He⁺ in a hard sphere with a magnetic field

In atomic units and without spin, H = ½(p + A)² − 2/r, with A = (−y, x, 0), in the continuum ball r < 3, with ψ = 0 at its wall. Enclose E, the lowest level with L_z = −2 and odd parity in z. Levels are counted within that sector.

Bounds are rounded outwards (lower ones and floors down, upper ones up). Gaps come from the printed numbers.

Split off U = 0.5(x² + y²), which is at least 0 in the ball. The rest, including L_z, separates, and local energies bound its first levels:
level | orbital | at least
1 | 4f | −0.314
2 | 6h | 1.931
3 | 5f | 2.773
4 | 8k | 4.667

Try f = r³(3 − r)Y(3, −2), where Y(ℓ, m) are normalized spherical harmonics with Condon–Shortley signs.
  (x² + y²)Y(3, −2) = r²[(2/3)Y(3, −2) − (2√11/33)Y(5, −2)], and ⟨r²⟩ = 135/26.
With ⟨½p²⟩ = 55/18 and ⟨1/r⟩ = 11/24, E ≤ 55/18 − 11/12 − 2 + 45/26 ≤ 1.870, and the variance is 7.189. Temple's bound E ≥ ⟨H⟩ − variance/(ρ − ⟨H⟩) needs a floor ρ under level 2 but above ⟨H⟩, and 1.931 is one.

To raise it, replace U by sU, so that every level rises with s. A floor ρ for one level then stays valid at larger s. There, each negative root of (H − ρ)v = μ(H − ρ)²v in a basis gives a floor ρ + 1/μ for one of the levels below (Lehmann). With 56 polynomials, and each s chosen beforehand from their Ritz values:
s | floor used | new floors, from level 1 | seconds, given the matrices
1 | 4.667 for level 4 | 0.922, 3.151, 4.022 | 0.003
With ρ = 3.151 as the floor for level 2, the single function f gives E ≥ 1.8697 − 7.189/1.281 ≥ −3.8. Four orthogonal functions, each normalized, do better:
function | row of H | row of H² | coefficient
r³(3 − r)Y(3, −2) | 1.870, 1.960, −0.545, 0 | 10.685, 28.413, −4.228, −3.062 | 15
r³(3 − r)(r − 9/4)Y(3, −2) | 1.960, 5.880, −0.283, −0.429 | 28.413, 94.720, −5.873, −10.328 | −4
r⁵(3 − r)Y(5, −2) | −0.545, −0.283, 4.699, 3.235 | −4.228, −5.873, 47.023, 103.532 | 3
r⁵(3 − r)(r − 39/16)Y(5, −2) | 0, −0.429, 3.235, 11.334 | −3.062, −10.328, 103.532, 333.235 | −1
That mixture has ⟨H⟩ ≈ 268.155/251 ≈ 1.068, ⟨H²⟩ ≈ 415.003/251 ≈ 1.653 and variance 0.512, so 0.82 ≤ E ≤ 1.07.

Lehmann's lower bound is Temple's for the best mixture. Here it and Ritz's upper bound use polynomials in r, x, y and z that vanish at the wall, and Δ ≈ 2.23 is the distance to level 2.
degree | functions | Lehmann from 1.931 | Lehmann from 3.151 | Ritz | gap/Δ | seconds, given the matrices
4 | 1 | −116 | −3.8 | 1.9 | 2.6 | 0.004
5 | 2 | 0.22 | 0.77 | 1.08 | 0.14 | 0.004
6 | 4 | 0.81 | 0.912 | 0.957 | 0.020 | 0.004
7 | 6 | 0.885 | 0.917 | 0.928 | 0.0049 | 0.004
8 | 9 | 0.9159 | 0.9218 | 0.9233 | 6.7e-4 | 0.004
10 | 16 | 0.92235 | 0.922482 | 0.922501 | 8.5e-6 | 0.004
12 | 25 | 0.9224905 | 0.92249169 | 0.92249197 | 1.3e-7 | 0.005

The best function has ⟨x² + y²⟩ ≈ 2.20 (f has 3.46), and its largest weights are 0.9699 on Y(3, −2), 0.0297 on Y(5, −2), 3.6e-4 on Y(7, −2) and 2.1e-6 on Y(9, −2) (uncertified).

Scaling the applied field:
factor | steps in s | level 2's floor before | after | lower | upper
0.1 | 0 | 3.731 | 3.731 | 1.49992 | 1.49993
0.3 | 0 | 3.331 | 3.331 | 1.20982 | 1.20983
0.7 | 1 | 2.531 | 3.172 | 0.92827 | 0.92828
1 | 1 | 1.931 | 3.151 | 0.92249 | 0.92250
1.3 | 2 | 1.331 | 3.212 | 1.03038 | 1.03039